Delsarte–Yudin and Cohn–Woo three-point bounds for 21 axes on ℝP⁵ with the Riesz repulsion 1/r⁵

N = 21 undirected axes in ℝ⁶ act as classical particles. Two at an angle θ have the distance r = sin θ. The energy E sums 1/r⁵ over all 210 pairs, and E₀ is its minimum.

Bounds are rounded outwards (lower ones down, upper ones up). The percentages that pairs and triples leave or close come from the printed bounds, and shares of the slack are rounded so that they add up.

With t = cos²θ, a pair has f(t) = 1/(1 − t)^(5/2). The zonal polynomials of ℝP⁵ are P₁ = (6t − 1)/5, P₂ = (80t² − 48t + 3)/35, P₃ = (112t³ − 120t² + 30t − 1)/21, P₄ = (2304t⁴ − 3584t³ + 1680t² − 240t + 5)/165, … By the addition theorem, each structure factor S_k = 1 + (2/21) Σ_pairs P_k(t) is a sum of squares. For h = Σ c_k P_k,
E = 220.5 c₀ − 10.5 h(1) + Σ_pairs (f − h) + 10.5 Σ_(k≥1) c_k S_k,
so E₀ ≥ 220.5 c₀ − 10.5 h(1) if h ≤ f and c₁, c₂, … ≥ 0.

Where should h touch f? The uniform moments are ⟨t^j⟩ = 1/6, 1/16, … If S₁ to S_m vanished, a particle's 20 partners would have Σ t^j = 21⟨t^j⟩ − 1 = 5/2, 5/16, … up to j = m. Rule m, the Gauss or Radau quadrature for these sums, puts w partners at each root t of a polynomial. As f's derivatives are nonnegative, its Hermite interpolant there is an h ≤ f. Each has c_k ≥ 0, and proves E₀ ≥ 10.5 Σ w f. The last column is the rule's own 1 + Σ w P_(m+1)(t), which no real configuration can make negative. All entries are calculated from the unrounded t and w.
m | polynomial | t (w) | f(t) | lower bound | S_(m+1)
1 | 8t − 1 | 1/8 (20) | 1.396 | 293.22 | 0
The rule for m = 2 is the same. Rule 1 has S₃ = 2.0, S₄ = 0.37, S₅ = 1.2, S₆ = 1.1, S₇ = 0.77, and nothing negative up to k = 12, so by duality those degrees add nothing.

The tangent at t = 0.12 is, to 4 decimals,
h = 1.3766 + 3.9107(t − 0.12)
= 0.9073 + 3.9107t
= 1.5591 + 3.2589 P₁.
Here f − h = (t − 0.12)² f⁽²⁾(ξ)/2 ≥ 0, h(1) = 4.818 and E₀ ≥ 293.1.

Rule 1 needs equiangular axes with Σ_z (x·z)(z·y) = (7/2) x·y. Among the 19 triangles on a pair, positive minus negative products of cosines would number (3/2)/√t = 4.2426, so 11.6213 would be positive, which isn't an integer. About one particle, each of its partners would see others at azimuthal cosines 0.261 (×11.621), −0.547 (×7.379), so (from the unrounded values) their structure factors on S⁴ would start 0, 0, 0, 0, 2.69, 1.67, −0.24, first negative at k = 7.

For three distinct particles x, y, z let u = x·y, v = x·z, p = y·z − uv and q = (1 − u²)(1 − v²). The zonal polynomials of the azimuths about x become Q₀ = 1, Q₁ = p, Q₂ = (5p² − q)/4, Q₃ = (7p³ − 3pq)/4, Q₄ = (21p⁴ − 14p²q + q²)/8, Q₅ = (33p⁵ − 30p³q + 5pq²)/8, … Averaged over triples, for i, j of the parity of k, M_k[i, j] = 19⟨u^i v^j Q_k⟩ + ⟨u^(i+j) (1 − u²)^k⟩ is positive semidefinite, by the same addition theorem, and the Gram determinant requires q ≥ p². A semidefinite program adds this up to total degree D, and interval arithmetic verifies its bound.
D | moments | nearest shells t (w) with w > 0.06, uncertified | lower bound | seconds
8 | 14 | 0.13 (20) | no gain | 0.1
12 | 33 | 0.13 (20) | no gain | 0.2
16 | 63 | 0 (1), 0.13 (19) | 294.366 | 2.0
20 | 107 | 0 (1), 0.13 (19) | no gain | 9.6

The best of 1000 numerical descents has, numerically, the same distances around every particle. Its pairs lie at t = 0.090 (×105), 4/25 (×105), where f = 1.266, 1.546 (at the unrounded t). Its verified energy gives 294.366 ≤ E₀ ≤ 295.284. Pairs alone leave 0.70% of the upper bound. Triples close 0% of that at D = 8, 0% at D = 12, 55.5% at D = 16 and 55.5% at D = 20, leaving 0.31%.

At D = 16 the gain over pairs (uncertified) falls to 73% without M₁. It stays above 95% without any one of q ≥ p², M₀, M₂, M₃, M₄ and M₅. These tests don't cover the other constraints. S₁ to S₃ are 0, 0.038, 2.0 in the relaxed optimum (where 0 means under 10⁻⁴) and 0, 0.056, 2.0 in the trial. On the trial, the certificate's slack comes from pairs off the contacts (59%), penalized triangles (27%), M₇ (14%) and smaller terms (under 1%). No pair's slack can exceed the gap, so interval bounds on it show that a ground state has every r in [0.37, 0.41] or [0.67, 1].